Relaxation rate of a birth–death process with cooperatively repressed production

A count n = 0, 1, 2, … rises by one at rate b(n) = 50/(n² + 9) (cooperatively repressed production) and falls by one at rate d(n) = 0.25n + 2n/(n + 4) (decay + Michaelis–Menten removal). Bound the generator's gap Δ, with no cut-off on n.

Bounds are rounded outwards (lower ones down, upper ones up), and the constant B in Hardy's inequality is rounded up. Percentages come from the printed bounds.

For any observable f, the differences f(n+1) − f(n) decay under a tridiagonal matrix whose row n is −d(n), a(n) = b(n) + d(n+1), −b(n+1). Constants drop out, so its lowest level is Δ. A positive trial vector with successive ratios v(n) gives Chen's Barta-type bound Δ ≥ inf κ(n), κ = a(n) − d(n)/v(n−1) − b(n+1)v(n).
With v = 1, κ = (n⁶ + 11n⁵ + 89n⁴ + 693n³ + 5040n² + 11546n + 8680)/[4(n + 5)(n + 4)(n² + 9)(n² + 2n + 10)], and runs 1.21, 1.67, 1.51, 1.17, 0.891, 0.698, …. Its infimum is the limit n → ∞, so Δ ≥ 1/4.
With v = 11/10, κ = (n⁷ + 30n⁶ + 234n⁵ + 1220n⁴ + 7179n³ + 51670n² + 114586n + 55880)/[44(n + 5)(n + 4)(n² + 9)(n² + 2n + 10)], and runs 0.706, 1.34, 1.34, 1.12, 0.925, 0.802, 0.731, 0.694, 0.678, 0.675, 0.681, 0.692, …. Its least value is at n = 9, so Δ ≥ 0.675.

From π(n+1)/π(n) = b(n)/d(n+1), the equilibrium π runs 0.0023, 0.0193, 0.0829, 0.1983, 0.2754, 0.2333, 0.1271, 0.0467, 0.0121, 0.0023, …, with median 4. Hardy's inequality gives Δ ≥ 1/(4B), where B is the largest product of a tail's probability and the resistance Σ1/(πb) between it and the median. From the unrounded π, the largest on each side are 0.3028 × 1.815 for n ≤ 3 and 0.1885 × 4.730 for n ≥ 6. So Δ ≥ 1/(4 × 0.892) ≥ 0.280.

To force κ ≥ x, take p(n) = b(n+1)v(n) from the pivots p(n) = a(n) − x − b(n)d(n)/p(n−1). Long values of b, d and a are shown to five digits, but used unrounded:
n | b | d | a | p at x = 0.92, rounded down | at 0.93, up
0 | 50/9 | 0 | 1117/180 | 5.285 | 5.276
1 | 5 | 0.65 | 37/6 | 4.631 | 4.621
2 | 50/13 | 7/6 | 1985/364 | 3.564 | 3.553
3 | 25/9 | 45/28 | 43/9 | 2.605 | 2.592
4 | 2 | 2 | 157/36 | 1.905 | 1.888
5 | 25/17 | 85/36 | 709/170 | 1.427 | 1.402
6 | 10/9 | 2.7 | 1637/396 | 1.111 | 1.065
7 | 25/29 | 133/44 | 365/87 | – | 0.8187
8 | 50/73 | 10/3 | 4.3195 | – | 0.6009
9 | 5/9 | 189/52 | 565/126 | – | 0.1938
10 | 50/109 | 55/14 | 4.6754 | – | −5.553
As p(6) ≥ (5/4)b(7), continue with v = 5/4. Then κ(7 + j) − 0.92 ≥ (5j⁷ + 273j⁶ + 6149j⁵ + 72621j⁴ + 465670j³ + 1496862j² + 1838756j + 59024)/[100(j + 12)(j + 11)(j² + 16j + 73)(j² + 14j + 58)] ≥ 0, so Δ ≥ 0.92. The pivot −5.553 shows that a finite block has a level at or below 0.93, so Δ ≤ 0.93.

The same two tests, with x optimized:
pivots kept | tail v | Δ ≥ | Δ ≤ | width over the best upper bound | seconds
2 | 11/9 | 0.858 | 4.39 | 381% | 0.3
4 | 13/10 | 0.909 | 2.25 | 145% | 0.3
6 | 9/7 | 0.9200 | 1.26 | 37% | 0.3
7 | 9/7 | 0.9211 | 1.07 | 16% | 0.3
9 | 11/9 | 0.92774 | 0.940 | 1.3% | 0.3
11 | 6/5 | 0.927927 | 0.92827 | 0.037% | 0.3
13 | 7/6 | 0.927934 | 0.927938 | <0.001% | 0.3

So 0.927934 ≤ Δ ≤ 0.927938, a width of under 0.001% of the upper bound. Hardy reaches 30% of that bound, and v = 11/10 reaches 73%. The test function n has ⟨b⟩/Var n ≈ 2.06/2.10, about 1.06 times that bound (uncertified).